Exactly solvable pieces for the spin-3/2 Heisenberg model on the frustrated bilayer kagome lattice, J = (1, 1/2, 1/4)

Spins 3/2 sit on the infinite frustrated bilayer kagome lattice. Its 2D cell has six sites (A1 to A6), and A3(−1,1) is A3 shifted by (−1,1) cells. Each cell's 27 bonds form three symmetry classes:
class 1, J₁ = 1: A1–A3, A1–A3(−1,1), A1–A5, A1–A5(0,1), A2–A4, A2–A4(1,−1), A2–A6, A2–A6(1,0), A3–A5, A3–A5(1,0), A4–A6, A4–A6(0,1) (in a layer, making separate nets)
class 2, J₂ = 1/2: A1–A4, A2–A3, A5–A6 (rungs, making dimers)
class 3, J₃ = 1/4: A1–A2, A1–A2(−1,1), A1–A6, A1–A6(0,1), A2–A5, A2–A5(1,0), A3–A4, A3–A4(1,−1), A3–A6, A3–A6(1,0), A4–A5, A4–A5(0,1) (diagonals between the layers, making a connected net)
H = Σ J Sᵢ·Sⱼ counts each bond once, with ħ = 1. Bound the ground-state energy per site, e.

Decimal bounds are rounded outwards (lower ones down, upper ones up). Gaps and percentages come from the printed numbers.

Let cₖ be the mean of ⟨S·S⟩ over class k. The classes have 2, 1/2 and 2 bonds per site, so e = 2c₁ + (1/4)c₂ + (1/2)c₃. An operator inequality on a small piece, averaged over its symmetry copies, constrains c₁, c₂ and c₃ in any state. Minimizing e under such constraints gives a lower bound. A piece's sites are numbered as listed, and a sum of spins shares its letter with its quantum number.

Single bonds allow −15/4 ≤ c₁, c₂, c₃ ≤ 9/4, so e ≥ −165/16, with the optimum c = (−15/4, −15/4, −15/4).

Stars.
(a) On the four-arm star {A1, A3, A5, A5(0,1), A3(−1,1)}, K = S₂+S₃+S₄+S₅ and T = S₁+K give S₁·K = (1/2)T(T+1) − (1/2)K(K+1) − 15/8, with minimum −21/2 at (K, T) = (6, 9/2) (next −9 at (5, 7/2), then −15/2 at (4, 5/2)). Its four bonds of class 1 give 4c₁ ≥ −21/2, which the last optimum's −15 violates.
(b) On the five-arm star {A1, A3, A4, A5, A5(0,1), A3(−1,1)}, K = S₂+…+S₆ and T = S₁+K give S₁·K = (1/2)T(T+1) − (1/2)K(K+1) − 15/8, with minimum −51/4 at (K, T) = (15/2, 6) (next −45/4 at (13/2, 5), then −39/4 at (11/2, 4)). Its bonds 1–2, 1–4, 1–5, 1–6 (class 1) and 1–3 (class 2) give 4c₁ + c₂ ≥ −51/4, which the last optimum's −75/4 violates.
(c) On the eight-arm star {A1, A2, A3, A5, A6, A5(0,1), A6(0,1), A2(−1,1), A3(−1,1)}, K = S₂+…+S₉ and T = S₁+K give S₁·K = (1/2)T(T+1) − (1/2)K(K+1) − 15/8, with minimum −39/2 at (K, T) = (12, 21/2) (next −18 at (11, 19/2), then −33/2 at (10, 17/2)). Its bonds 1–3, 1–4, 1–6, 1–9 (class 1) and 1–2, 1–5, 1–7, 1–8 (class 3) give 4c₁ + 4c₃ ≥ −39/2, which the last optimum's −30 violates.
By (a), (b) and (c), e = (1/8)(4c₁) + (1/4)(4c₁ + c₂) + (1/8)(4c₁ + 4c₃) ≥ −21/16 − 51/16 − 39/16 = −111/16, now at c = (−21/8, −9/4, −9/4).

Simplices.
(d) On the triangle {A1, A3, A5}, T = S₁+S₂+S₃ gives S₁·S₂ + S₁·S₃ + S₂·S₃ = (1/2)T(T+1) − 45/8, with minimum −21/4 at T = 1/2 (next −15/4 at 3/2, then −5/4 at 5/2). Its three bonds of class 1 give 3c₁ ≥ −21/4, which the last optimum's −63/8 violates.
(e) On the 6-site simplex {A1, A2, A3, A4, A5, A6}, T = S₁+…+S₆ gives (the sum of all pairs' products among S₁, S₂, S₃, S₄, S₅, S₆) = (1/2)T(T+1) − 45/4, with minimum −45/4 at T = 0 (next −41/4 at 1, then −33/4 at 2). Its six class-1, three class-2 and six class-3 bonds give 6c₁ + 3c₂ + 6c₃ ≥ −45/4, which the last optimum's −36 violates.
By (d) and (e), e = (1/2)(3c₁) + (1/12)(6c₁ + 3c₂ + 6c₃) ≥ −21/8 − 15/16 = −57/16, now at c = (−7/4, 9/4, −5/4).

Complete multipartite pieces gain nothing, as c = (−7/4, 9/4, −5/4) still satisfies all 17 inequalities kept for these pieces, which aren't listed here.

Pieces with weighted inner bonds.
(f) On the bow tie {A1, A3, A5, A5(0,1), A3(−1,1)}, K = S₂+S₃, L = S₄+S₅, M = K+L and T = S₁+M give 4S₁·M + 3S₄·S₅ + 3S₂·S₃ = 2T(T+1) − 2M(M+1) + (3/2)L(L+1) + (3/2)K(K+1) − 30, with minimum −69/2 at (K, L, M, T) = (1, 1, 2, 1/2), (1, 2, 3, 3/2) and (2, 2, 4, 5/2) (next −63/2), up to swapping like groups of sites. Its six bonds of class 1, counted with their weights, give 22c₁ ≥ −69/2, which the last optimum's −77/2 violates.
By (e) and (f), e = (1/12)(6c₁ + 3c₂ + 6c₃) + (3/44)(22c₁) ≥ −15/16 − 207/88 = −579/176, now at c = (−69/44, 3/4, −15/22).

Trial states give upper bounds.
Point the spins in a plane, with A1 at 0°, A2 at 0°, A3 at 120°, A4 at 120°, A5 at 240°, A6 at 240° in every cell. Then c₁ = (9/4)cos 120°, c₂ = (3/4)cos 0° + (3/2)cos 120° and c₃ = (3/4)cos 0° + (3/2)cos 120°, so e ≤ −9/4 = −2.25.
Put A4, A5 and A6 down and A1, A2 and A3 up in every cell. Then 8 of 12, 1 of 3 and 8 of 12 bonds are antiparallel, so c = (−3/4, 3/4, −3/4) and e ≤ −27/16 = −1.6875.
On each antiparallel bond of class 1 or 2, with i up and j down, now apply exp(−2iθ SˣᵢSʸⱼ), and write s = sin θ, u = cos θ. These gates commute, and a partner of spin S shortens a site's mean spin by u^(2S). Summing 2S over a site's partners gives m = 9 (A1, A4), 12 (A2, A5) and 6 (A3, A6). With g = uᵐ⁻¹, a gated bond's ⟨S·S⟩ is multiplied by gᵢgⱼ + s(gᵢ + gⱼ), and any other's by u^(2S) for each partner that its ends don't share:
  c₁ = (3/4)u⁹ − (3/4)u¹⁶ − (3/4)u¹⁹ − (3/4)su⁵ − (3/4)su⁸ − (3/2)su¹¹
  c₂ = −(3/4)u¹⁶ + (3/2)u¹⁸ − (3/2)su⁸
  c₃ = −(3/8)u¹² − (3/8)u²⁴
At s = 0.14, c ≈ (−0.9608, 0.4211, −0.6287) and e ≤ −2.1306.
Or isolate the triangles {A1, A3, A5} and {A2, A4, A6}, repeated in every cell. Rotation-averaged ground states make all other bonds vanish. On {A1, A3, A5}, the levels are those of (d). So e ≤ (−2 × 21/4)/6 = −7/4 = −1.75.

Each row keeps the pieces above it, except in the last column. Gaps run from the exact fractions above to the −9/4 of the coplanar state, relative to its magnitude.
pieces added | inequalities kept for these pieces (the strongest for each left side) | e ≥ | gap | e ≥ from these and single bonds
single bonds | 6 | −10.3125 | 358% | −10.3125
stars | 19 | −6.9375 | 208% | −6.9375
simplices | 6 | −3.5625 | 58% | −3.5625
complete multipartite pieces | 17 | −3.5625 | 58% | −6.9375
pieces with weighted inner bonds | 1298 | −3.2898 | 46% | −3.2898
The last column also rests on:
  4c₁ + 2c₂ + 3c₃ ≥ −45/4, from equal weights on the triangular bipyramid {A3, A4, A5, A1, A2}
  4c₁ + c₂ + 4c₃ ≥ −45/4, from equal weights on the triangular bipyramid {A2, A3, A5, A1, A4}
  20c₁ + 10c₂ + 20c₃ ≥ −75/2, from weights 4 (3–4, 3–5, 3–6, 4–5, 4–6, 5–6), 3 (1–3, 1–4, 1–5, 1–6, 2–3, 2–4, 2–5, 2–6) and 2 (1–2) on the 6-site simplex {A1, A2, A3, A4, A5, A6}
  for complete multipartite pieces, e = (7/5)c₁ + (1/10)(4c₁ + 2c₂ + 3c₃) + (1/20)(4c₁ + c₂ + 4c₃) ≥ −21/4 − 9/8 − 9/16 = −111/16
  for pieces with weighted inner bonds, e = (3/44)(22c₁) + (1/40)(20c₁ + 10c₂ + 20c₃) ≥ −207/88 − 15/16 = −579/176
Of the inequalities kept in all rows together, 1331 aren't printed above, as no bound in the table needs them.

So −3.2898 ≤ e ≤ −2.2500. The coplanar state, with c = (−9/8, 0, 0), leaves slack 9/2 in (e) and 39/4 in (f). Multiplied by 1/12 and 3/44, that is 36% and 64% of the gap of 183/176. With e ≤ −9/4, single bonds and the lettered inequalities force −1.569 ≤ c₁ ≤ −0.875; c₃ ≥ −2.125.

Varying J₃ alone also uses:
  2c₁ + 8c₃ ≥ −33/2, from weights 2 (1–2, 1–3, 1–4, 1–5) and 1 (2–3, 4–5) on the bow tie {A1, A2, A6, A6(0,1), A2(−1,1)}
  22c₁ + 4c₂ ≥ −87/2, from weights 4 (1–2, 1–3, 1–4, 1–5, 1–6) and 3 (3–4, 5–6) on the 6-site piece {A1, A4, A3, A5, A5(0,1), A3(−1,1)}
  12c₁ + 4c₂ + 12c₃ ≥ −24, from weights 2 (1–2, 1–3, 1–4, 1–5, 1–6, 1–7, 1–8, 1–9) and 1 (2–3, 2–4, 2–5, 3–4, 3–5, 4–5, 6–7, 6–8, 6–9, 7–8, 7–9, 8–9) on the 9-site piece {A1, A2, A3, A5, A6, A5(0,1), A6(0,1), A2(−1,1), A3(−1,1)}
  16c₁ + 28c₃ ≥ −63, from weights 4 (1–2, 1–3, 1–4, 1–5, 1–6, 1–7, 1–8, 1–9) and 3 (2–3, 4–5, 6–7, 8–9) on the four-triangle windmill {A1, A2, A5, A3, A6, A5(0,1), A2(−1,1), A6(0,1), A3(−1,1)}
  44c₁ + 12c₂ + 44c₃ ≥ −93, from weights 8 (1–2, 1–3, 1–4, 1–5, 1–6, 1–7, 1–8, 1–9) and 3 (2–3, 2–4, 2–5, 3–4, 3–5, 4–5, 6–7, 6–8, 6–9, 7–8, 7–9, 8–9) on the 9-site piece {A1, A2, A3, A5, A6, A5(0,1), A6(0,1), A2(−1,1), A3(−1,1)}
The bound is then a broken line:
J₃ | optimal c | e ≥
0 to 1/4 | (−69/44, −9/4, 9/11) | −651/176 + (18/11)J₃
1/4 to 3/8 | (−69/44, 3/4, −15/22) | −519/176 − (15/11)J₃
3/8 to 11/24 | (−69/44, 15/8, −93/88) | −939/352 − (93/44)J₃
11/24 to 1 | (−69/44, 9/4, −51/44) | −453/176 − (51/22)J₃
1 to 45/32 | (−49/44, 9/4, −71/44) | −293/176 − (71/22)J₃
45/32 to 47/32 | (−7/8, 15/8, −7/4) | −41/32 − (7/2)J₃
47/32 to 2 | (−7/12, 3/2, −23/12) | −19/24 − (23/6)J₃